Barta and Temple with polynomials for a linear potential in a disc

(a) A particle in the unit disc, with ψ = 0 on the boundary, has H = −∇² + V with V = 2r (ħ²/2m = 1). E₀ is its lowest energy with angular momentum ℓ = 1. Enclose E₀.
(b) As in (a), with V = 20r.

Bounds are rounded outwards (lower ones down, upper ones up), the second level without V is rounded down, and energy variances are rounded up. Gaps and percentages come from the rounded numbers as printed.

(a) Writing ψ = re^(iθ)f(r) makes f a radial function in 4 dimensions, with ∇²f = f″ + 3f′/r and weight r³.

If f > 0 inside, Barta's inequality gives E₀ ≥ inf U, where U = Hf/f.

For f = (1 − r)(1 − r/2) = 1 − 3r/2 + r²/2, Hf = 9/(2r) − 4 + 2r − 3r² + r³, and
  r(2 − r)(1 − r)(U − 68/5) = 9 − 176r/5 + 224r²/5 − 98r³/5 + 2r⁴ = (r − 2/3)²[(1 − r)(224/15 − 2r) + 16/9] + (208/45)(r − 7/12)² ≥ 0
so E₀ ≥ 68/5 = 13.6.

For f = (1 − r)(1 + r/3 − 2r²/3) = 1 − 2r/3 − r² + 2r³/3, Hf = 2/r + 8 − 8r − 4r²/3 − 2r³ + 4r⁴/3, and
  r(1 + r)(3 − 2r)(U − 119/8) = 6 − 117r/8 − 71r²/8 + 127r³/4 − 4r⁴ = (r − 1/2)²[r(111/4 − 4r) + 1029/64] + (243/64)(r − 13/18)² ≥ 0
so E₀ ≥ 119/8 = 14.875.

Without V the second level of this sector is j² > 49, with j the second zero of the Bessel function of order 1. As
  V = 2r ≥ 0
H's second level is E₁ ≥ 49 = ρ. If E₁ ≥ ρ, then (H − E₀)(H − ρ) ≥ 0, so a state of mean energy η < ρ and variance σ² gives Temple's bounds η − σ²/(ρ − η) ≤ E₀ ≤ η.

For f = 1 − 9r²/4 + 5r³/4, (H − 16)f = 2 − 67r/4 + 36r² − 49r³/2 + 5r⁴/2. Averaging over the normalized measure, ⟨rⁿ⟩ = 4/(n + 4). Then
  ‖f‖² = ⟨1 − 9r²/2 + 5r³/2 + 81r⁴/16 − 45r⁵/8 + 25r⁶/16⟩ = 1 − 3 + 10/7 + 81/32 − 5/2 + 5/8 = 19/224
  (f, (H − 16)f) = ⟨2 − 67r/4 + 63r²/2 + 251r³/16 − 1591r⁴/16 + 801r⁵/8 − 145r⁶/4 + 25r⁷/8⟩ = 2 − 67/5 + 21 + 251/28 − 1591/32 + 89/2 − 29/2 + 25/22 = −223/12320
  ‖(H − 16)f‖² = ⟨4 − 67r + 6793r²/16 − 1304r³ + 8507r⁴/4 − 7391r⁵/4 + 3121r⁶/4 − 245r⁷/2 + 25r⁸/4⟩ = 4 − 268/5 + 6793/24 − 5216/7 + 8507/8 − 7391/9 + 3121/10 − 490/11 + 25/12 = 62/693
so η = 16 + (−223/12320)/(19/224) = 16497/1045 and σ² = (62/693)/(19/224) − (223/1045)² < 1.01. Thus E₀ ≥ 16497/1045 − 1.01/(49 − 16497/1045) > 15.7561.

So 15.7561 ≤ E₀ ≤ 15.7867, a gap of 0.21% of the kinetic energy (14.7). Numerically (uncertified) E₀ ≈ 15.78365. On the same scale the lower bounds 13.6000, 14.8750 and 15.7561 miss it by 15%, 6.2% and 0.19%, and the upper by 0.021%.

(b) For f = (1 − r)(1 − 3r/5) = 1 − 8r/5 + 3r²/5, Hf = 24/(5r) − 24/5 + 20r − 32r² + 12r³, and
  r(5 − 3r)(U − 47/2) = 24 − 235r/2 + 341r²/2 − 60r³ = (r − 1/2)²(407/6 − 60r) + (128/3)(r − 13/32)² ≥ 0
so E₀ ≥ 47/2 = 23.5.

As
  V = 20r ≥ 0
H's second level is E₁ ≥ 49 = ρ.

For f = 1 − r − r²/2 + r³/2, (H − 25)f = 3/r − 21 + 75r/2 − 15r²/2 − 45r³/2 + 10r⁴. Averaging over the normalized measure, ⟨rⁿ⟩ = 4/(n + 4). Then
  ‖f‖² = ⟨1 − 2r + 2r³ − 3r⁴/4 − r⁵/2 + r⁶/4⟩ = 1 − 8/5 + 8/7 − 3/8 − 2/9 + 1/10 = 23/504
  (f, (H − 25)f) = ⟨3/r − 24 + 57r − 33r² − 177r³/4 + 55r⁴ − 5r⁵/2 − 65r⁶/4 + 5r⁷⟩ = 4 − 24 + 228/5 − 22 − 177/7 + 55/2 − 10/9 − 13/2 + 20/11 = 74/3465
  ‖(H − 25)f‖² = ⟨9/r² − 126/r + 666 − 1620r + 6345r²/4 + 885r³/2 − 8205r⁴/4 + 2175r⁵/2 + 1425r⁶/4 − 450r⁷ + 100r⁸⟩ = 18 − 168 + 666 − 1296 + 2115/2 + 1770/7 − 8205/8 + 1450/3 + 285/2 − 1800/11 + 100/3 = 485/1848
so η = 25 + (74/3465)/(23/504) = 32217/1265 and σ² = (485/1848)/(23/504) − (592/1265)² < 5.54. Thus E₀ ≥ 32217/1265 − 5.54/(49 − 32217/1265) > 25.232.

So 25.232 ≤ E₀ ≤ 25.468, a gap of 1.6% of the kinetic energy (15.0). Numerically (uncertified) E₀ ≈ 25.4038. On the same scale the lower bounds 23.500 and 25.232 miss it by 13% and 1.1%, and the upper by 0.43%.